A moment hierarchy for spins 1 on a 16-site fragment of the body-centred cubic lattice

All 16 sites have spin s = 1. H = Σ J Sᵢ·Sⱼ over 28 bonds:
J = 1 on 1–3, 1–4, 2–5, 2–6, 3–7, 3–8, 3–9, 4–7, 4–9, 5–8, 5–10, 6–8, 6–9, 6–10, 7–11, 7–12, 8–11, 8–13, 8–14, 9–11, 9–12, 9–14, 10–13, 10–14, 11–15, 12–15, 13–16, 14–16
It has 4.3×10⁷ states and 8 site symmetries. Enclose its ground-state energy E₀.

Bounds are rounded outwards (lower ones down, upper ones up). Gaps and percentages come from the printed bounds.

Luttinger–Tisza. As a matrix, J + diag(μ) ⪰ 0 for μ = 2 on {1,2,15,16}, 4 on {3,6,7,10,11,14}, 3 on {4,5,12,13} and 6 on {8,9}. Then H + ½Σ μSᵢ² is a sum of squares, and E₀ ≥ −½Σ μ s(s+1) = −½(4×2×2 + 6×4×2 + 4×3×2 + 2×6×2) ≥ −56.000. With s² instead, unentangled states have ⟨H⟩ ≥ −28.000.

Or split H into solvable pieces and their symmetry images, and add up the minima. S(A) sums the spins on the sites A:
  S₃·S(1,7,8,9) ≥ −1×(4 + 1) = −5; likewise S₆·S(2,8,9,10), S₁₁·S(7,8,9,15) and S₁₄·S(8,9,10,16)
  S₄·S(1,7,9) ≥ −1×(3 + 1) = −4; likewise S₅·S(2,8,10), S₁₂·S(7,9,15) and S₁₃·S(8,10,16)
So E₀ ≥ −4×5 − 4×4 = −36. Luttinger–Tisza's optimum would make S₃·S(1,7,8,9) ≈ −8.0, below its minimum.

From above, couple spins of sizes a and b to c (a ⊗ b → c), step by step. In a coupled state Sᵢ acts as gᵢS(A) (projection theorem), with g = 1 at first. Joining A to B adds the energy K times the product S(A)·S(B), where K = Σ J gᵢgⱼ over the bonds between them:
  Align S(1,2,8,10,15,16) to 6: g = 1/6.
  Align S(3,4,11,12) to 4: g = 1/4.
  Align S(5,13) to 2: g = 1/2.
  Align S(6,14) to 2: g = 1/2.
  S(3,4,11,12) with S₇, 4 ⊗ 1 → 3: product (12 − 20 − 2)/2 = −5, K = 4×1×(1/4) = 1, energy −5; g scales by (20 − 5)/12 = 5/4 and −1/4.
  S(3,4,7,11,12) with S(6,14), 3 ⊗ 2 → 5: product (30 − 12 − 6)/2 = 6, K = 0, energy 0; g scales by (12 + 6)/30 = 3/5 and 2/5.
  S(3,4,6,7,11,12,14) with S₉, 5 ⊗ 1 → 4: product (20 − 30 − 2)/2 = −6, K = 4×1×(3/16) + 2×1×(1/5) = 1.15, energy −6.9; g scales by (30 − 6)/20 = 6/5 and −1/5.
  S(3,4,6,7,9,11,12,14) with S(5,13), 4 ⊗ 2 → 6: product (42 − 20 − 6)/2 = 8, K = 0, energy 0; g scales by (20 + 8)/42 = 2/3 and 1/3.
  S(1,2,8,10,15,16) with S(3…7,9,11,12,13,14), 6 ⊗ 6 → 0: product (0 − 42 − 42)/2 = −42, K = 6×1×(3/20)×(1/6) + 6×1×(1/6)×(1/6) + 6×1×(4/25)×(1/6) = 143/300, energy −20.02.
So E₀ ≤ −5 − 6.9 − 20.02 = −31.92, with S = 0.

Matrix-product states of spin 0 keeping 10, 30 and 100 multiplets (2 s) certify E₀ ≤ −34.017, −34.052 and −34.052. From below, minimize ⟨H⟩ over moments that obey ⟨O†O⟩ ≥ 0 for O in a growing span of operators, and two commutator conditions that any ground state meets. Quadratics are Sᵢ·Sⱼ, Sᵢ×Sⱼ and the symmetric traceless tensors SᵢᵃSⱼᵇ (also with i = j). Gaps are relative to the best trial energy, −34.052:
  the identity and the 16 spins, which is Luttinger–Tisza with the best μ (31 moments, <0.1 s): E₀ ≥ −56.000, gap 64%
  + quadratics on the 28 bonds (309 moments, 0.3 s): E₀ ≥ −34.818, gap 2.2%
  + quadratics on 69 pairs within distance 2 (911 moments, 1 s): E₀ ≥ −34.246, gap 0.57%
  + quadratics on all 120 pairs (1283 moments, 3 s): E₀ ≥ −34.214, gap 0.48%
  + ⟨[H, Sᵢ·Sⱼ×Sₖ]⟩ = 0 (1283 moments, 3 s): E₀ ≥ −34.194, gap 0.42%
  + ⟨[O†, [H, O]]⟩ ≥ 0 (1283 moments, 10 s): E₀ ≥ −34.161, gap 0.32%
So −2.1351 ≤ E₀/16 ≤ −2.1282. Entanglement gains at least −28 + 34.052 = 6.052, and the enclosure's width, 0.109, is 1.8% of that.

The quadratics gain 21.786 in reaching −34.214. That bound falls to −35.655 (7% of the gain lost) without Sᵢ·Sⱼ, falls to −41.612 (34% of the gain lost) without Sᵢ×Sⱼ and barely changes without the tensors.

Uncertified mean ⟨Sᵢ·Sⱼ⟩ in the last relaxation (trial state in brackets), for 44 of the 120 pairs:
  distance 1: −1.348 (−1.339) on 4 pairs like 1–3, −1.455 (−1.447) on 4 pairs like 1–4, −1.191 (−1.190) on 4 pairs like 3–7, −1.064 (−1.060) on 4 pairs like 3–8, −1.133 (−1.131) on 4 pairs like 3–9, −1.226 (−1.224) on 4 pairs like 4–7, −1.123 (−1.123) on 4 pairs like 4–9
  distance 2: 0.947 (0.949) on 4 pairs like 1–7
  distance 3: −0.745 (−0.762) on 8 pairs like 1–5
  distance 4: 0.719 (0.739) on 4 pairs like 1–2
The pieces' gap of 5.7% arises as the trial state's unrounded correlations give S₃·S(1,7,8,9) ≈ −4.72 against −5 and S₄·S(1,7,9) ≈ −3.79 against −4.

With ⟨H⟩ at most the trial energy, quadratics and commutators certify that in any ground state ⟨Sᵢ·Sⱼ⟩, averaged over the 4 pairs like 3–8, is in [−1.109, −0.996], out of [−2, 1]. Likewise S(S+1) ≤ 0.7, so the total spin is 0. As no loop is frustrated, Lieb–Mattis agrees.